A lower bound on the ²S energy of Ga²⁴⁺, starting from three moments of the distance between electrons

In Ga²⁴⁺, N = 7 electrons move around a fixed nucleus of charge Z = 31. In atomic units their nonrelativistic Hamiltonian is H = Σ h_i + Σ 1/r_ij, with h = −½∇² − Z/r and the second sum over the 21 pairs. We bound E, the lowest energy with total spin S = 1/2, orbital angular momentum L = 0 and even parity, in the continuum and not just in a basis set. H conserves those and the z components of S and L, so we fix them all. States and levels of H always mean those of this sector. Working is shown rounded, but the final bounds have been verified in interval arithmetic from the exact integrals. Bounds on E are rounded outwards, and the windows between them come from the printed numbers. Some other working uses unrounded values, so its last digits may not match, and a number printed as zero may only be small.

Shells and pairs
The levels of h are −Z²/2n², which is −480.5 for the K shell (1s) and −120.125 for the L shell (2s and 2p). Call everything orthogonal to them external, or X. There h ≥ −Z²/18 = −53.4. The lowest occupation of the shells is K²L⁵, with a one-electron energy of −(13/8)Z² = −1561.625. Its only ²S term comes from the configuration 1s² 2s 2p⁴.

The mean of any function of r₁₂ in a pair state is a combination of the direct and exchange radial integrals F^k and G^k of its k-th Legendre component. For Z = 1 these are:
integral | r₁₂ | 1/r₁₂ | 1/r₁₂²
F⁰(1s,1s) | 35/16 | 5/8 | 2/3
F⁰(1s,2s) | 1007/162 | 17/81 | 0.09007
G⁰(1s,2s) | −896/19683 | 16/729 | 512/10935
F⁰(1s,2p) | 2549/486 | 59/243 | 0.08833
G¹(1s,2p) | −896/2187 | 112/2187 | 256/3645
F⁰(2s,2s) | 2167/256 | 77/512 | 4/105
F⁰(2s,2p) | 2001/256 | 83/512 | 17/420
G¹(2s,2p) | −837/256 | 45/512 | 3/56
F⁰(2p,2p) | 1815/256 | 93/512 | 11/210
F²(2p,2p) | −165/256 | 45/512 | 2/21

They scale as 1/Z, Z and Z². Here are the pair states at Z = 31, with the mean number of pairs that the ²S term has in each.
pair | number | integrals | ⟨r₁₂⟩ | ⟨1/r₁₂⟩ | ⟨1/r₁₂²⟩
1s² ¹S | 1 | F⁰ | 0.07056 | 19.38 | 640.7
1s2s ¹S | 1/2 | F⁰ + G⁰ | 0.1990 | 7.187 | 131.6
1s2s ³S | 3/2 | F⁰ − G⁰ | 0.2020 | 5.826 | 41.56
1s2p ¹P° | 2 | F⁰ + (1/3)G¹ | 0.1648 | 8.056 | 107.4
1s2p ³P° | 6 | F⁰ − (1/3)G¹ | 0.1736 | 6.998 | 62.39
2s² ¹S | 0 | F⁰ | 0.2731 | 4.662 | 36.61
2s2p ¹P° | 1 | F⁰ + (1/3)G¹ | 0.2170 | 5.934 | 56.06
2s2p ³P° | 3 | F⁰ − (1/3)G¹ | 0.2873 | 4.117 | 21.74
2p² ¹S | 4/3 | F⁰ + (2/5)F² | 0.2204 | 6.721 | 86.95
2p² ³P | 3 | F⁰ − (1/5)F² | 0.2329 | 5.086 | 32.03
2p² ¹D | 5/3 | F⁰ + (1/25)F² | 0.2279 | 5.740 | 54.00
The pairs 2s² ¹S and 2p² ¹S have the same symmetry. The element between them, −G¹(2s,2p)/√3, is 0.06089 for r₁₂ and −1.573 for 1/r₁₂.

The upper bound
Summed over the pairs, the repulsion is 19.38 + (1/2)·7.187 + (3/2)·5.826 + 2·8.056 + 6·6.998 + 5.934 + 3·4.117 + (4/3)·6.721 + 3·5.086 + (5/3)·5.740 = 141.9, so the hydrogenic state has the energy −1419.8. With Z − q in place of Z in its orbitals, it has −(13/8)(Z² − q²) + 4.577(Z − q). That is least at q = 1.41, and gives E ≤ −1422.9. Hydrogenic orbitals with the separate charges 30.6 for 1s, 29.2 for 2s and 28 for 2p, made orthogonal in order of n, give E ≤ −1425.1.

A first lower bound
Bazley's inequality says that 1/r₁₂ ≥ Π(Π r₁₂ Π)⁻¹Π for any projector Π on pair states. For each pair we may choose Π according to where the other electrons are, since that commutes with everything that acts on the pair. Take Π to project on the KK, KL or LL pair states, whichever makes the number of K electrons 2. The resulting Hamiltonian conserves the occupation of the shells. With two K electrons, each pair within the K and L shells keeps a repulsion of 1/⟨r₁₂⟩. The exception is 2s² ¹S with 2p² ¹S, whose 2 × 2 matrix has to be inverted. That gives them 3.903 and 4.835, with −1.078 between them. All other pairs keep nothing.

In K²L⁵ the repulsion kept is 14.17 + (1/2)·5.024 + (3/2)·4.951 + 2·6.069 + 6·5.761 + 4.609 + 3·3.481 + (4/3)·4.835 + 3·4.294 + (5/3)·4.388 = 112.5, which gives an energy of −1449.1. In K²L⁴X, the K and L electrons must have spin 0 or 1. Of such terms, 1s² 2s² 2p² with 1s² 2p⁴ ³P keeps the least repulsion, 14.17 + 5.024 + 3·4.951 + 6.069 + 3·5.761 + 3.903 + 4.609 + 3·3.481 + 4.294 = 80.6 in 1s² 2s² 2p², likewise 87.0 in 1s² 2p⁴, and −0.6 between them. The lower eigenvalue of that matrix is 80.6. In the same way, each other occupation that occurs in the sector has a floor under its energy.
occupation | one-electron energy ≥ | lowest term | repulsion kept | floor
K²L⁴X | −1494.9 | 1s² 2s² 2p² with 1s² 2p⁴ ³P | 80.6 | −1414.3
K²L³X² | −1428.2 | 1s² 2s² 2p with 1s² 2p³ ²P° | 57.0 | −1371.1
KL⁶ | −1201.2 | – | 0 | −1201.2
KL⁵X | −1134.5 | – | 0 | −1134.5
KL⁴X² | −1067.8 | – | 0 | −1067.8
L⁷ | −840.9 | – | 0 | −840.9
L⁶X | −774.1 | – | 0 | −774.1
L⁵X² | −707.4 | – | 0 | −707.4
Of the remaining occupations that symmetry doesn't rule out, K²L²X³ has the lowest floor, −1323.7.
Every floor is higher, so E ≥ −1449.2.

Spending the spare energy
The other occupations have energy to spare, and we can trade it for more repulsion in the lowest one. Write V = 1/r₁₂, W = Π(Π r₁₂ Π)⁻¹Π and Q = 1 − Π. Bazley's inequality loses Δ = ΠVΠ − W. For any operator Y, expanding (1 − r₁₂Y)†V(1 − r₁₂Y) ≥ 0 gives V ≥ Y + Y† − Y†r₁₂Y. With Y = (1 − τ)W + τVΠ, that is V ≥ ΠVΠ − (1 − τ)²Δ + τ(QVΠ + ΠVQ). The last term takes the pair out of Π, and we remove it by completing a square with any κ > 0:
V ≥ ΠVΠ − (1 − τ)²Δ − τ²σ²/κ − κQ, where σ² = ΠV²Π − (ΠVΠ)².
The best τ is Δκ/(Δκ + σ²), which recovers τΔ. In return, a pair that is outside Π now attracts with strength κ. We use this only where the other electrons' shells are those of K²L⁵ less a pair in Π, with its own κ and τ for KK, KL and LL pairs, and keep Bazley's inequality elsewhere.

For example, 1s2p ³P° has Δ = 6.998 − 1/0.1736 = 1.24 and σ² = 62.39 − 6.998² = 13.4. For small κ a class of pairs recovers about κΔ²/σ². Q can be divided as well. Let a pair with both electrons external pay κ′ in place of κ. If σ′² is the share of σ² that comes from such states, then σ²/κ becomes (σ² − σ′²)/κ + σ′²/κ′. Finding σ′² takes further exact integrals, beyond the three moments. Summed over the pairs:
pairs | Δ | σ² | σ′² | Δ²/σ²
KK | 5.20 | 265 | 184 | 0.10
KL | 13.8 | 217 | 80.5 | 0.88
LL | 10.4 | 141 | 89.9 | 0.76

Each other occupation pays for every pair whose removal leaves the same shells as removing a pair from K²L⁵. Its spare energy, the height of its floor above −1449.1, has to cover both that payment and the gain in the bound.
occupation | spare energy | payment
K²L⁴X | 34.8 | 2κ_KL + 4κ_LL
K²L³X² | 78.0 | κ′_LL
KL⁶ | 247.9 | 6κ_KK + 15κ_KL
KL⁵X | 314.6 | κ_KK + 5κ_KL
KL⁴X² | 381.3 | κ′_KL
L⁷ | 608.2 | 21κ_KK
L⁶X | 675.0 | 6κ_KK
L⁵X² | 741.7 | κ′_KK

The occupation with the least to spare for each payment is K²L⁴X. A unit of its spare energy buys at first 0.88/2 = 0.44 from KL pairs or 0.76/4 = 0.19 from LL pairs, if κ′ = κ. It pays nothing for KK pairs, so only the other occupations limit κ_KK. We optimize the prices in several forms, to two digits, and note which occupation has the least left over.
form | κ_KK | κ_KL | κ_LL | κ′_KK | κ′_KL | κ′_LL | least left over | gain
all equal | 4.7 | 4.7 | 4.7 | 4.7 | 4.7 | 4.7 | K²L⁴X | 6.3
only KK pairs | 28 | 0 | 0 | 28 | 0 | 0 | L⁷ | 1.8
only KK and KL pairs | 5.4 | 13 | 0 | 5.4 | 13 | 0 | K²L⁴X | 6.7
only KK and LL pairs | 28 | 0 | 7.3 | 28 | 0 | 7.3 | K²L⁴X | 5.5
κ′ = κ in each class | 20 | 7.9 | 2.8 | 20 | 7.9 | 2.8 | K²L⁴X | 7.8
all free | 24 | 6.1 | 2.7 | 720 | 360 | 66 | K²L⁴X | 11.8

The proof
KK pairs: σ²/κ is 81.2/24 + 184/720 = 3.64, so take τ = 0.59 ≈ 5.20/(5.20 + 3.64). The loss is 0.41²·5.20 + 0.59²·3.64 = 2.14.
KL pairs: σ²/κ is 136/6.1 + 80.5/360 = 22.6, so take τ = 0.38 ≈ 13.8/(13.8 + 22.6). The loss is 0.62²·13.8 + 0.38²·22.6 = 8.56.
LL pairs: σ²/κ is 51.3/2.7 + 89.9/66 = 20.4, so take τ = 0.34 ≈ 10.4/(10.4 + 20.4). The loss is 0.66²·10.4 + 0.34²·20.4 = 6.87.
So K²L⁵ keeps a repulsion of 141.9 − 17.6 = 124.3, for an energy of −1437.3. After paying, the lowest other floors are −1414.3 − 2·6.1 − 4·2.7 = −1437.3 for K²L⁴X, −1371.1 − 66 = −1437.1 for K²L³X² and −1201.2 − 6·24 − 15·6.1 = −1436.8 for KL⁶.

Result
−1437.4 ≤ E ≤ −1425.1. The window of 12.3 is 8.7% of the hydrogenic state's repulsion, where Bazley's inequality alone left 24.1.